When does the well e^(−r) − e^(−5r) first bind in the s wave? Pointwise and averaged bounds

Take H = −∇² − g v(r) (ħ = 1, mass ½) in the continuum in three dimensions, with v(r) = e^(−r) − e^(−5r). Bound states with ℓ = 0 appear at g = g₁, g₂, …. Write the radial function at zero energy as f/r, and bound g₁ by iterating from f₀ = 1. Compare the start 1 − e^(−3r), and the case of v multiplied by e^(−r).

Bounds are rounded outwards (lower ones down, upper ones up), and Temple's parameter ρ is rounded down. Errors and gaps come from the printed numbers.

Let h = Gf be the bounded solution of −h″ = v f with h(0) = 0. G has a positive kernel and eigenvalues 1/gⱼ, so g₁ lies between the extremes of f/Gf for any positive f (Collatz–Wielandt). Put fₙ₊₁ = Gfₙ.

v f₀ = e^(−r) − e^(−5r)
f₁ = 24/25 − e^(−r) + e^(−5r)/25
f₀/f₁ has its minimum 1/(24/25) = 25/24 ≈ 1.0417 at r = ∞, and diverges at r = 0. Indeed f₀ − (25/24)f₁ = z(25 − z⁴)/24 ≥ 0, with z = e^(−r).
v f₁ = 24e^(−r)/25 − e^(−2r) − 24e^(−5r)/25 + 26e^(−6r)/25 − e^(−10r)/25
f₂ = 3938/5625 − 24e^(−r)/25 + e^(−2r)/4 + 24e^(−5r)/625 − 13e^(−6r)/450 + e^(−10r)/2500
f₁/f₂ has its minimum (24/25)/(3938/5625) = 2700/1969 ≈ 1.3713 at r = ∞, and has its maximum, from the slopes, (4/5)/(164/375) = 75/41 ≈ 1.8293 at r = 0. Indeed f₁ − (2700/1969)f₂ = z(1 − z)(15575 − 1300z − 1300z² − 1300z³ − 1923z⁴ + 27z⁵ + 27z⁶ + 27z⁷ + 27z⁸)/49225 ≥ 0, with z = e^(−r).
v f₂ = 3938e^(−r)/5625 − 24e^(−2r)/25 + e^(−3r)/4 − 3938e^(−5r)/5625 + 624e^(−6r)/625 − 251e^(−7r)/900 − 24e^(−10r)/625 + 659e^(−11r)/22500 − e^(−15r)/2500
f₃ = 133891952/277921875 − 3938e^(−r)/5625 + 6e^(−2r)/25 − e^(−3r)/36 + 3938e^(−5r)/140625 − 52e^(−6r)/1875 + 251e^(−7r)/44100 + 6e^(−10r)/15625 − 659e^(−11r)/2722500 + e^(−15r)/562500
f₂/f₃ has its minimum (3938/5625)/(133891952/277921875) ≈ 1.4532 at r = ∞, and has its maximum, from the slopes, (164/375)/(208448/721875) = 78925/52112 ≈ 1.5145 at r = 0. Then f₄ is found in the same way, but not written out.

G is symmetric, so aᵢ₊ⱼ = ∫₀^∞ v fᵢ fⱼ dr depends only on i + j, and each aₖ/aₖ₊₁ is a Rayleigh quotient above g₁.
a₀ = 1 − 1/5 = 4/5 = 0.8
a₁ = 24/25 − 1/2 − 24/125 + 13/75 − 1/250 = 164/375 ≈ 0.4373333, a₀/a₁ = 75/41 ≈ 1.829268
a₂ = 208448/721875 ≈ 0.2887591, a₁/a₂ = 78925/52112 ≈ 1.514526
a₃ ≈ 0.1949556, a₂/a₃ ≈ 1.481153
a₄ ≈ 0.1320926, a₃/a₄ ≈ 1.475901

Temple's inequality needs a number ρ ≤ g₂. Here Tr G = ∫ r v dr = 24/25 = 0.96, so g₁ ≤ a₁/a₂ ≤ 1.515 gives g₂ ≥ 1/(24/25 − 1/1.515) ≥ 3.33. With ρ = 3.33, g₁ ≥ (ρaₖ₊₁ − aₖ)/(ρaₖ₊₂ − aₖ₊₁) if the numerator is positive, and k = 0 gives about 0.656320/0.524235. The row for fₙ gives the extremes of fₙ₋₁/fₙ, and then Temple's lower and Rayleigh's upper bound from the unrounded moments up to a₂ₙ, each pair with its relative gap.

iterate | least ratio | greatest | gap/g₁ | Temple | Rayleigh | gap/g₁
f₁ | 1.04 | none | open | 1.25 | 1.515 | 18%
f₂ | 1.37 | 1.83 | 31% | 1.4717 | 1.4760 | 0.29%
f₃ | 1.453 | 1.515 | 4.2% | 1.474700 | 1.474830 | 0.0088%
f₄ | 1.4706 | 1.4812 | 0.72% | 1.4747910 | 1.4747953 | 0.00029%

A validated node count gives 1.47479408 < g₁ < 1.47479409, and g₂ ≈ 8.113. Measured from the middle of that interval, the last step divided the least ratio's error by 5.2 and Rayleigh's by 30. Knowing g₂ ≥ 8.11 would raise Temple's bound at f₂ to 1.474732, and cut its error from 0.21% to 0.0042%.

Starting instead from f₀ = 1 − e^(−3r):
v f₀ = e^(−r) − e^(−4r) − e^(−5r) + e^(−8r)
f₁ = 1461/1600 − e^(−r) + e^(−4r)/16 + e^(−5r)/25 − e^(−8r)/64
f₀/f₁ has its minimum 1/(1461/1600) = 1600/1461 ≈ 1.0951 at r = ∞, and has its maximum, from the slopes, 3/(27/40) = 40/9 ≈ 4.4444 at r = 0. Indeed f₀ − (1600/1461)f₁ = z(1 − z)(1600 + 1600z + 139z² + 39z³ − 25z⁴ − 25z⁵ − 25z⁶)/1461 ≥ 0, with z = e^(−r).
v f₁ = 1461e^(−r)/1600 − e^(−2r) − 1361e^(−5r)/1600 + 26e^(−6r)/25 − 5e^(−9r)/64 − e^(−10r)/25 + e^(−13r)/64
f₂ = 5618623/8555625 − 1461e^(−r)/1600 + e^(−2r)/4 + 1361e^(−5r)/40000 − 13e^(−6r)/450 + 5e^(−9r)/5184 + e^(−10r)/2500 − e^(−13r)/10816
f₁/f₂ has its minimum (1461/1600)/(5618623/8555625) ≈ 1.3904 at r = ∞, and has its maximum, from the slopes, (27/40)/(5921/14625) = 78975/47368 ≈ 1.6673 at r = 0.
a₀ = 1 − 1/2 − 1/5 + 1/7 + 1/4 − 1/11 = 927/1540 ≈ 0.6019481
a₁ = 5630329/14976000 ≈ 0.3759568, a₀/a₁ ≈ 1.601110
a₂ ≈ 0.2514707, a₁/a₂ ≈ 1.495032
So a₁/a₂ gives g₁ ≤ 1.496, an error of 1.4% instead of 2.7%, and f₁/f₂ lies between 1.390 and 1.67, a gap of 19% instead of 31%.

For v multiplied by e^(−r), from f₀ = 1:
v f₀ = e^(−2r) − e^(−6r)
f₁ = 2/9 − e^(−2r)/4 + e^(−6r)/36
f₀/f₁ has its minimum 1/(2/9) = 9/2 = 4.5 at r = ∞, and diverges at r = 0. Indeed f₀ − (9/2)f₁ = z²(9 − z⁴)/8 ≥ 0, with z = e^(−r).
v f₁ = 2e^(−2r)/9 − e^(−4r)/4 − 2e^(−6r)/9 + 5e^(−8r)/18 − e^(−12r)/36
f₂ = 131/3456 − e^(−2r)/18 + e^(−4r)/64 + e^(−6r)/162 − 5e^(−8r)/1152 + e^(−12r)/5184
f₁/f₂ has its minimum (2/9)/(131/3456) = 768/131 ≈ 5.8626 at r = ∞, and has its maximum, from the slopes, (1/3)/(19/432) = 144/19 ≈ 7.5789 at r = 0. Indeed f₁ − (768/131)f₂ = z²(1 − z²)(1071 − 225z² − 344z⁴ + 16z⁶ + 16z⁸)/14148 ≥ 0, with z = e^(−r).
a₀ = 1/2 − 1/6 = 1/3 ≈ 0.3333333
a₁ = 1/9 − 1/16 − 1/27 + 5/144 − 1/432 = 19/432 ≈ 0.04398148, a₀/a₁ = 144/19 ≈ 7.578947
a₂ = 131/6912 − 1/72 − 77/20736 + 5/648 − 23/11520 − 1/1944 + 47/145152 − 1/93312 = 701/102060 ≈ 0.006868509, a₁/a₂ = 17955/2804 ≈ 6.403352
a₃ = 1028021/940584960 ≈ 0.001092959, a₂/a₃ = 6460416/1028021 ≈ 6.284323
a₄ ≈ 0.0001744128, a₃/a₄ ≈ 6.266508
Tr G = 2/9 ≈ 0.22222 and g₁ ≤ a₁/a₂ ≤ 6.404 allow ρ = 15.1. Temple's quotient at f₂ is about 0.00963518/0.00154067, so the moments give 6.2538 ≤ g₁ ≤ 6.2666, while f₁/f₂ lies between 5.86 and 7.58. These gaps are 0.20% and 27% of the node count's g₁ ≈ 6.263.